Exact dimer ground states of a spin-(½, ½, 1, 1) chain with two dimers per cell

Each cell n ∈ ℤ has spins aₙ, bₙ, cₙ and dₙ of lengths ½, ½, 1 and 1 (ħ = 1), in that order. With Tₙ = aₙ + bₙ and Uₙ = cₙ + dₙ,

H = D + λV, D = Σₙ [0.5 Tₙ² + 0.5 Uₙ²], V = Σₙ [cₙ·Tₙ₊₁ + 2 bₙ·Uₙ].

Singlets on these dimers have energy 0. Bracket the range −λ₋ ≤ λ ≤ λ₊ in which no state is lower.

Bounds are rounded outwards (lower ones down, upper ones up), but values after ≈ are rounded to the nearest. Percentages come from the printed bounds.

If C is a spin, or a sum of spins, outside a dimer of total spin T, and has length at most ℓ, then −r T²/2 ≤ C·T ≤ ℓ T²/2, with r = 1 for ℓ = ½ and ℓ + 1 otherwise, the triplet being the worst case. H ≥ 0 as long as each dimer's term in D pays for its terms in λV.

For λ > 0, the terms of V, grouped by dimer, obey cₙ₋₁·Tₙ ≥ −2 Tₙ²/2 and 2 bₙ·Uₙ ≥ −2 Uₙ²/2, so λ₊ ≥ 1/2. H is also the sum of the translates of

0.11 T₁² + 0.39 T₂² + 0.5 U₁² + λ[c₁·T₂ + 2 b₁·U₁],

which on a₁…b₂ first turns negative at |λ| = 0.5832 for total spin 0, 0.5701 for 1, 0.7715 for 2 and 1.8007 for 3 (and no sooner for any other), so λ₊ ≥ 0.57.

Any state with ⟨λV⟩ < 0 wins once |λ| > ⟨D⟩/|⟨V⟩|. Trial states that gained little or nothing are left out. As a product state that repeats every two cells, couple d₁ with b₁ to total spin ½, pointing up, so that ⟨b₁·d₁⟩ = −1, ⟨dᶻ₁⟩ = 2/3 and ⟨bᶻ₁⟩ = −1/6; likewise c₁ with a₂, pointing down; likewise d₂ with b₂, pointing down; likewise c₂ with a₃, pointing up. Per cell this has ⟨D⟩ = 7/3 and ⟨V⟩ = −26/9, so λ₊ ≤ 21/26 ≈ 0.8077. The best state of a finite run, with singlets elsewhere, gives λ₊ ≤ 0.7808 on a₁…d₁ (total spin 1), 0.6877 on c₁…d₂ (1) and 0.6444 on a₁…d₂ (1). Matrix-product states of bond dimension χ give λ₊ ≤ 1.5264/2.5900 ≤ 0.5894 (χ = 8) and 1.4025/2.3896 ≤ 0.587 (χ = 16). The shares printed above for a₁…b₂ are rounded, so its optimized bound below is higher. Sharing each term among its copies in a cluster, equally or optimally, gives these lower bounds on λ₊:

best cluster tried of each length | equal shares | optimized | short of 0.587 by | time
b₁…b₂ | 0.4999 | 0.4999 | 15% | 0.02 s
a₁…b₂ | 0.507 | 0.571 | 2.7% | 0.03 s
a₁…c₂ | 0.507 | 0.571 | 2.7% | 0.06 s
c₁…b₃ | 0.377 | 0.5791 | 1.3% | 0.2 s
b₁…b₃ | 0.4999 | 0.5802 | 1.2% | 0.7 s
a₁…b₃ | 0.538 | 0.5820 | 0.85% | 3 s

So 0.582 ≤ λ₊ ≤ 0.587. The lower bound comes from the row a₁…b₃, and the upper from the state with χ = 16, by separate certificates that are not printed.

For λ < 0, the terms of −V, grouped by dimer, obey −cₙ₋₁·Tₙ ≥ −Tₙ²/2 and −2 bₙ·Uₙ ≥ −Uₙ²/2, so λ₋ ≥ 1.

As a product state that repeats every cell, couple c₁ + a₂ (spin 3/2) with d₁ to total spin ½, pointing up, so that ⟨c₁·d₁⟩ = −5/3, ⟨d₁·a₂⟩ = −5/6, ⟨cᶻ₁⟩ = 5/9, ⟨aᶻ₂⟩ = 5/18 and ⟨dᶻ₁⟩ = −1/3; point b₁ up. Per cell this has ⟨D⟩ = 11/9 and ⟨V⟩ = 1, so λ₋ ≤ 11/9 ≈ 1.2222. Finite runs give λ₋ ≤ 1.1383 on c₁…d₂ (total spin 1), 1.0797 on a₁…d₂ (1) and 1.0743 on a₁…b₃ (1). Matrix-product states give λ₋ ≤ 1.4005/1.3584 ≤ 1.031 (χ = 8) and 1.3795/1.3396 ≤ 1.0298 (χ = 16). Clusters give these lower bounds on λ₋:

best cluster tried of each length | equal shares | optimized | short of 1.0298 by | time
b₁…b₂ | 0.9999 | 0.9999 | 2.9% | 0.02 s
a₁…b₂ | 0.719 | 1.010 | 1.9% | 0.03 s
b₁…d₂ | 0.9999 | 1.016 | 1.3% | 0.08 s
b₁…a₃ | 0.9999 | 1.016 | 1.3% | 0.2 s
b₁…b₃ | 0.9999 | 1.0228 | 0.68% | 0.7 s
b₁…c₃ | 0.9999 | 1.0228 | 0.68% | 5 s

So 1.0228 ≤ λ₋ ≤ 1.0298. The lower bound comes from the row b₁…b₃, and the upper from the state with χ = 16, by separate certificates that are not printed.